Is there a gap in a qutrit chain with the moves 01 ↔ 20 and 11 ↔ 22?

Each site of an infinite chain has the states |0⟩, |1⟩, |2⟩, and H = Σhᵢ, where hᵢ acts on 2 consecutive sites as P₁ + P₂ + P₃, with orthogonal projectors on
P₁: 3|01⟩ − |20⟩
P₂: 2|11⟩ − |22⟩
P₃: the span of |02⟩, |10⟩, |21⟩
Bound Δ, the infimum of the positive spectrum over all finite defects and domain walls between zero-energy states.

All bounds are rounded outwards (lower ones down, upper ones up). The percentage width comes from the printed bounds, as does the percentage after “at least”, which is rounded down.

The moves conserve the count N(1) + N(2). Up to period 3, the repeating pattern on which no term acts is 0.

Upper bounds. H maps a finite defect in such patterns only to other shapes and positions of it, and any positive level among these is at least Δ. A search of hundreds of defects for low levels gave these examples:
- …000 121 000… and …000 2021 000… form a closed class, which stays in place. On it 10H = [[29,−3], [−3,41]]. Here the lowest level is (35 − 3√5)/10 ≤ 2.830.
- …000 1 000… and …000 2 000… form a closed class, which stays in place. On it 10H = [[19,−3], [−3,11]]. Here the lowest level is 1.
- …000 12 000…, …000 202 000…, …000 101 000… and …000 2001 000… form a closed class, which stays in place. On it 10H = [[10,−3,−3,0], [−3,22,0,−3], [−3,0,38,−3], [0,−3,−3,30]]. Here the lowest level is at most 0.895067, a root of 25x³ − 175x² + 350x − 191.

On 3 sites, h₁+h₂ splits the strings on which it acts into connected classes:
001 020 (and 1 more with this spectrum): [[9,−3], [−3,11]]/10, characteristic polynomial 10x² − 20x + 9, eigenvalues (10 − √10)/10, (10 + √10)/10
002 (and 3 more with this spectrum): 1
010 200 (and 1 more with this spectrum): [[19,−3], [−3,1]]/10, characteristic polynomial 10x² − 20x + 1, eigenvalues (10 − 3√10)/10, (10 + 3√10)/10
011 022 110 201 220: [[17,−4,0,−3,0], [−4,12,0,0,0], [0,0,18,0,−4], [−3,0,0,10,−3], [0,0,−4,−3,3]]/10, characteristic polynomial (x − 2)(2500x⁴ − 10000x³ + 12925x² − 5850x + 461), eigenvalues 0.0987, 0.867, 1.13, 1.90, …
021 (and 2 more with this spectrum): 2
111 122 221 (and 1 more with this spectrum): [[8,−2,−2], [−2,1,0], [−2,0,6]]/5, characteristic polynomial (x − 1)(25x² − 50x + 4), eigenvalues (5 − √21)/5, 1, (5 + √21)/5

A short certificate, checked exactly, is M = 0.18{h₁,h₂} + 0.15{h₂,h₃} + 0.67{h₃,h₄} + 0.4{h₁,h₃} + 0.6{h₂,h₄} + {h₁,h₄} + ΣᵢΣ_P aᵢ(P) Pᵢ ≥ 0, where h = ΣP:
projector | a₁, a₂, a₃, a₄ | 1 − Σa
P₁ | 0.09, 0.15, 0.4, 0.13 | 0.23
P₂ | 0.01, 0.25, 0.4, 0.11 | 0.23
P₃ | 0.04, 0.35, 0.35, 0.03 | 0.23
The anticommutators have total weight 1 at each distance up to 3, as in H², and farther terms commute and have products ≥ 0. So the translates of M add up to at most H² − 0.23H, and Δ ≥ 0.23.

Lower bounds. Let εₘ be the least nonzero level of m consecutive terms with open ends. Terms more than 1 apart commute, so their products are ≥ 0, and ‖h‖ ≤ 1. Squaring the block and adding its translates, as Knabe did, then gives Δ ≥ (mεₘ − 1)/(m − 1), which no length below makes positive. More flexibly, a semidefinite program makes Σᵢⱼhᵢhⱼ/(m − |i − j|) − γΣhᵢ/m + Y⊗1 − 1⊗Y ≥ 0 on the block, where Y acts on the excited states of m − 1 terms, within each class of strings that they connect. Over all translates Y cancels and only distant products are missing, so H² ≥ γH and Δ ≥ γ.
m | largest matrix | εₘ ≥ | in the class of | unknowns in Y | γ | seconds
2 | 5 | 0.0513 | 010 | 5 | fails (≈ −0.90) | 0.02
3 | 10 | 0.0513 | 0100 | 46 | 0.399 | 0.1
4 | 22 | 0.0513 | 01000 | 226 | 0.599 | 0.3
5 | 47 | 0.0513 | 010000 | 1197 | 0.785 | 2
6 | 94 | 0.0513 | 0100000 | 6755 | 0.895066 | 48
7 | 244 | 0.0513 | 01000000 | – | not run | 0.8

What mattered at m = 5. Each version of that inequality is limited by a worst block state (uncertified), whose products at distance 0, 1, … add up to about the best γ, in units of its energy. With Y = 0 it has 50, 50, ≈0, ≈0, ≈0% of its energy on successive terms, whereas Y forces equal shares.
version | % of its energy in the leading parts of h | products by distance | γ
Y = 0 | P₁: 50, P₃: 50 | 1.000, −1.186, ≈0, ≈0, ≈0 | none
no products beyond distance 1 | P₃: 59, P₂: 41 | 1.000, −0.685 | 0.314
full | P₃: 62, P₂: 38 | 1.000, −0.662, 0.120, 0.207, 0.120 | 0.785

So 0.895066 ≤ Δ ≤ 0.895067, a width of under 0.001% of the upper bound. The level ε₇ ≤ 0.0514, with 50, 50, ≈0, ≈0, ≈0, ≈0, ≈0% of its energy on successive terms, lies at least 94% below Δ: the ends put it inside the bulk gap.